The monomer–dimer gas on a two-dimensional net with coordination 2 and 4

The infinite net has sites A, B, C and D in each cell (r₁,r₂). The bonds are A–A(1,0), A–B, A–D(0,−1), B–B(1,0), B–C, C–D, D–D(1,0) and their translates, where a bare letter means cell 0. Dimers cover bonds, no two sharing a site, with activity z = 1. Bound the pressure p = lim (ln Z)/N per site.

Bounds are rounded outwards (lower ones down, upper ones up). Gaps and percentages come from the printed numbers.

By Heilmann–Lieb the matching polynomial's roots are real, with squares x ≤ 4(4 − 1) = 12. So p is the mean of g(x) = ½ ln(1 + x), whose derivatives alternate in sign. By Godsil, ⟨xᵏ⟩ counts closed walks of length 2k on the tree of self-avoiding paths.

From A, the paths of 1, 2, … steps number 4, 12, 32, 72, 176, and the closed walks of 2, 4, … steps 4, 4² + 4×3 = 28, 4³ + 2×4×12 + 4×3² + 32 = 228, then 1984 and 17904.
From B or D, the paths of 1, 2, … steps number 4, 10, 26, 68, 172, and the closed walks of 2, 4, … steps 4, 4² + 3×3 + 1 = 26, 4³ + 2×4×10 + 3×3² + 1² + 26 = 198, then 1636 and 14206.
From C, the paths of 1, 2, … steps number 2, 6, 18, 46, 118, and the closed walks of 2, 4, … steps 2, 2² + 2×3 = 10, 2³ + 2×2×6 + 2×3² + 18 = 68, then 530 and 4448.
With two rings of 4 bonds per cell, the mean first departs from that on the tree of all non-reversing paths at k = 4: 2901/2 − 8×2/4 = 2893/2.

For k = 0, 1, …, the moments mₖ = ⟨xᵏ⟩ begin 1, 7/2, 45/2, 173, 2893/2, 12691, 114849, 1061872. The means of (12 − x)xᵏ begin 17/2, 39/2, 97, 1259/2, 4667, 37443.

A Gauss, Radau or Lobatto rule replaces the spectrum by a few weighted nodes with the same moments up to order K, fixing none, one or both ends of x's range as nodes. The others are the roots of a polynomial that is orthogonal under the weight which vanishes at those ends. The rule integrates a Hermite interpolant of g, whose remainder has one sign, so rules with a node at 0 give lower bounds and the others upper bounds.
K = 1: Lobatto gives (17/24) g(0) + (7/24) g(12), so p ≥ 0.374.
   Gauss gives g(7/2), so p ≤ 0.753.
K = 2: Radau gives (41/90) g(0) + (49/90) g(45/7), so p ≥ 0.545.
   Radau gives (289/330) g(39/17) + (41/330) g(12) ≈ 0.5220 + 0.1593, so p ≤ 0.682.
K = 3: Lobatto gives 0.38166 g(0) + 0.55797 g(194/39) + (397/6576) g(12) ≈ 0 + 0.499 + 0.077, so p ≥ 0.576.
   Gauss, from the roots of 41x² − 377x + 397, gives 0.6621 g(1.213) + 0.3379 g(7.982) ≈ 0.263 + 0.371, so p ≤ 0.634.
K = 4: Radau, from the roots of 397x² − 4681x + 10469, gives 0.2883 g(0) + 0.4760 g(3.000) + 0.2357 g(8.791) ≈ 0 + 0.3299 + 0.2689, so p ≥ 0.598.
   Radau, from the roots of 1777x² − 13837x + 11465, gives 0.5927 g(0.9427) + 0.3775 g(6.844) + 0.02979 g(12) ≈ 0.197 + 0.389 + 0.038, so p ≤ 0.624.
K = 5: Lobatto, from the roots of 2293x² − 23956x + 45143, gives 0.25658 g(0) + 0.45209 g(2.467) + 0.27646 g(7.981) + 0.014871 g(12) ≈ 0 + 0.281 + 0.303 + 0.019, so p ≥ 0.603.
   Gauss, from the roots of 2012x³ − 29121x² + 102689x − 52265, gives 0.4800 g(0.6101) + 0.3449 g(4.593) + 0.1751 g(9.270) ≈ 0.1143 + 0.2969 + 0.2039, so p ≤ 0.616.
K = 6: Radau, from the roots of 52265x³ − 887927x² + 4217566x − 4824339, gives 0.207152 g(0) + 0.389757 g(1.6783) + 0.264736 g(5.7570) + 0.138355 g(9.5537) ≈ 0 + 0.1920 + 0.2529 + 0.1630, so p ≥ 0.6079.
   Radau, from the roots of 463315x³ − 6117433x² + 19064858x − 8238885, gives 0.4415 g(0.5135) + 0.34121 g(3.9729) + 0.2102 g(8.717) + 0.007126 g(12) ≈ 0.0915 + 0.2737 + 0.2390 + 0.0091, so p ≤ 0.6133.

Gaps are relative to the last row's midpoint, p ≈ 0.610, and some odd K are skipped.
K | p ≥ | p ≤ | gap/p
6 | 0.6079 | 0.6133 | 0.89%
7 | 0.6088 | 0.6114 | 0.43%
8 | 0.6097 | 0.6110 | 0.21%
10 | 0.61015 | 0.61046 | 0.051%
12 | 0.610259 | 0.610334 | 0.012%
14 | 0.610284 | 0.610304 | 0.0033%
16 | 0.6102912 | 0.6102962 | 0.00082%
These rules and 16 exact moments took 0.7 s. The Mayer series begins 7/4 − 45/8 + 173/6 − 2893/16 ≈ −155.9, with growing terms. At K = 8, knowing only x ≤ 24 gives p ≤ 0.6112, and having no ceiling p ≤ 0.6114, which multiply the gap by 1.2 and 1.3.

The covered share of the sites is ρ = ⟨zx/(1 + zx)⟩. Its derivatives in x alternate too, and the rules without the top node are Padé approximants. These are the first few.
ρ ≤ 7z/(2 + 7z) ≤ 0.7778
ρ ≥ 49z/(14 + 90z) ≥ 0.4711
ρ ≤ (287z + 794z²)/(82 + 754z + 794z²) ≤ 0.6632
ρ ≥ (2779z + 14902z²)/(794 + 9362z + 20938z²) ≥ 0.5686
ρ ≤ (14084z + 113307z² + 104530z³)/(4024 + 58242z + 205378z² + 104530z³) ≤ 0.6232
K = 16 gives 0.605468 ≤ ρ ≤ 0.605520. The Bethe approximation, which ignores rings, gives p ≈ 0.60971, and that lies 0.095% of p below the lower bound.